Temple's bound for BeH₆⁹⁺ as a piece of the body-centred cubic lattice

Nuclei 1–7, of charges 1, 1, 1, 1, 1, 4, 1, are fixed at (0,2,3), (1,1,0), (1,1,2), (2,2,1), (3,1,2), (3,3,2) and (4,0,1), in units of 0.8/√3. An electron in ℝ³, at distances r₁, …, r₇ from them, has H = −½Δ − 1/r₁ − … − 1/r₅ − 4/r₆ − 1/r₇ in atomic units. We enclose its ground energy E from a trial function's mean ⟨H⟩ and variance σ².

Bounds are rounded outwards (lower ones down, upper ones up), and gaps come from the printed numbers. Each basis's ⟨H⟩ and Eckart's numerator are rounded up, and ρ and Eckart's denominator down.

The point group is C₁, and no two sites are equivalent. The distances, which the sums use unrounded, are
site | to 1 | to 2 | to 3 | to 4 | to 5 | to 6 | to 7 | others' charge/distance, summed | ⟨H⟩ in its 1s orbital
1 | 0 | 1.53 | 0.8 | 1.31 | 1.53 | 1.53 | 2.26 | 6.37 | −5.81
2 | 1.53 | 0 | 0.924 | 0.8 | 1.31 | 1.6 | 1.53 | 6.90 | −6.07
3 | 0.8 | 0.924 | 0 | 0.8 | 0.924 | 1.31 | 1.53 | 8.38 | −6.72
4 | 1.31 | 0.8 | 0.8 | 0 | 0.8 | 0.8 | 1.31 | 10.3 | −7.34
5 | 1.53 | 1.31 | 0.924 | 0.8 | 0 | 0.924 | 0.8 | 9.33 | −7.07
6 | 1.53 | 1.6 | 1.31 | 0.8 | 0.924 | 0 | 1.53 | 5.03 | −13.0
7 | 2.26 | 1.53 | 1.53 | 1.31 | 0.8 | 1.53 | 0 | 6.37 | −5.81

If ρ is at most the next level, then ⟨(H−E)(H−ρ)⟩ ≥ 0, so E ≥ ⟨H⟩ − σ²/(ρ − ⟨H⟩) once ⟨H⟩ < ρ. Birman–Schwinger with N Sturmian shells on each of the 7 sites and a bounded tail certifies these floors under the first three levels:
N | lowest | second | third | time
2 | −18.1 | −10.3 | −8.86 | 40 ms
4 | −14.4 | −9.11 | −7.27 | 80 ms
6 | −13.6 | −8.91 | −7.18 | 0.3 s
8 | −13.37 | −8.844 | −7.163 | 2.8 s
So take ρ = −8.85.

As a first trial function u, add up
e^(−1.5r₄²);
2e^(−1.5r₆²) + 10e^(−12r₆²).
With T = −½Δ and V = T − H, normalized u has ⟨T⟩ = 6.65, ⟨V⟩ = 19.11, ‖Tu‖² = 150.2, 2⟨Tu,Vu⟩ = 450.6 and ⟨V²⟩ = 534.6. So ⟨H⟩ is in [−12.46, −12.45] and σ² = ‖Hu‖² − ⟨H⟩² ≈ 150.2 − 450.6 + 534.6 − 155.2, from unrounded integrals, is at most 79.1, which gives E ≥ −12.46 − 79.1/3.6 ≥ −34.5.

Now give each site Gaussians with exponents 0.3×2.5ʲ, j = 0–31 for s, 1–10 for p, 1–6 for d and 2–4 for f; the interval integrals take 27 s. Temple uses the Ritz vector, and Lehmann's bound is Temple's maximized over the basis, which grows in j or in angular momentum, whichever gives the smaller σ². The split is the percentage of σ² within 0.03 of a site, from 0.03 to 0.3, and beyond 0.3 (uncertified).
basis | size | ⟨H⟩ | σ² ≤ | split | Temple | Lehmann | its gap/(−E)
s, j≤3 | 28 | −12.26 | 56.8 | 35/55/10 | −29.0 | −17.7 | 41%
s, j≤6 | 49 | −13.08 | 49.4 | 84/15/1 | −24.8 | −16.2 | 24%
s, j≤10 | 77 | −13.11 | 10.8 | 93/2/5 | −15.7 | −14.7 | 12%
s, j≤15 | 112 | −13.114 | 1.74 | 61/10/29 | −13.53 | −13.50 | 2.9%
s, j≤20 | 147 | −13.114 | 0.801 | 15/22/63 | −13.31 | −13.26 | 1.1%
sp, j≤20 | 357 | −13.1661 | 0.142 | 76/5/19 | −13.200 | −13.197 | 0.23%
sp, j≤25 | 392 | −13.16610 | 0.0462 | 27/16/57 | −13.1769 | −13.1751 | 0.068%
spd, j≤25 | 602 | −13.16714 | 0.0125 | 86/3/11 | −13.1701 | −13.1700 | 0.022%
spd, j≤31 | 644 | −13.167143 | 0.00241 | 30/15/55 | −13.16771 | −13.16765 | 0.0039%
spdf, j≤31 | 791 | −13.167163 | 0.00131 | 55/12/33 | −13.16747 | −13.16745 | 0.0022%
In the last row Temple's bound is 0.00131/4.32 ≈ 0.00030 under ⟨H⟩, and beats the Sturmian floor −13.37.

Raising the top exponent from 2861 to 279397 divides σ² by 6.2 and lifts Temple's bound by 2.2, while the unrounded ⟨H⟩ moves by 0.0001. A missing cusp costs variance in proportion to (charge × ψ)² at the site. The best ψ has |ψ| = 0.023 at {1}, |ψ| = 0.031 at {2}, |ψ| = 0.088 at {3}, |ψ| = 0.42 at {4}, |ψ| = 0.26 at {5}, |ψ| = 4.4 at {6} and |ψ| = 0.027 at {7}, which, counting every site, predicts shares of <1%, <1%, <1%, <1%, <1%, 100% and <1%; within 0.03 of the sites, the row s, j≤10 has <1%, <1%, <1%, <1%, <1%, 100% and <1%. In the row s, j≤6, Lehmann's vector cuts Temple's error, measured from −13.167163, 3.8-fold although only 27% of it is the wanted state; 70% is the last row's second Ritz state, at −8.79.

Leaving out some of the 791 functions moves the two unrounded bounds as follows:
left out | ⟨H⟩ rises by | Lehmann falls by
j>10 | 0.00013 | 0.46
exponents up to 0.75 | 6.6×10⁻⁵ | 0.00018
p | 0.0023 | 0.015
d | 0.00049 | 0.0033
f | 2.0×10⁻⁵ | 0.00020
those on {1} | 6.7×10⁻⁶ | 9.0×10⁻⁵
those on {2} | 7.6×10⁻⁶ | 0.00011
those on {3} | 4.9×10⁻⁵ | 0.00048
those on {4} | 0.0012 | 0.0084
those on {5} | 0.00048 | 0.0044
those on {6} | 1.1 | 0.84
those on {7} | 8.2×10⁻⁶ | 0.00011

With ρ = −10.3 from N = 2, Temple's last gap would be 0.00046 in place of 0.00030. Lehmann's method with two levels under ρ = −7.17 gives E ≥ −13.16737. Its floor for the second level, with the second Ritz value, puts that level in [−8.78865, −8.78845], which is [4.37851, 4.37892] above E. By Eckart's inequality, at most (⟨H⟩ − E)/(ρ − E) ≤ 0.00021/4.31 ≤ 4.9×10⁻⁵ of the last Ritz vector's squared norm lies outside the true state. Altogether −13.16737 ≤ E ≤ −13.167163.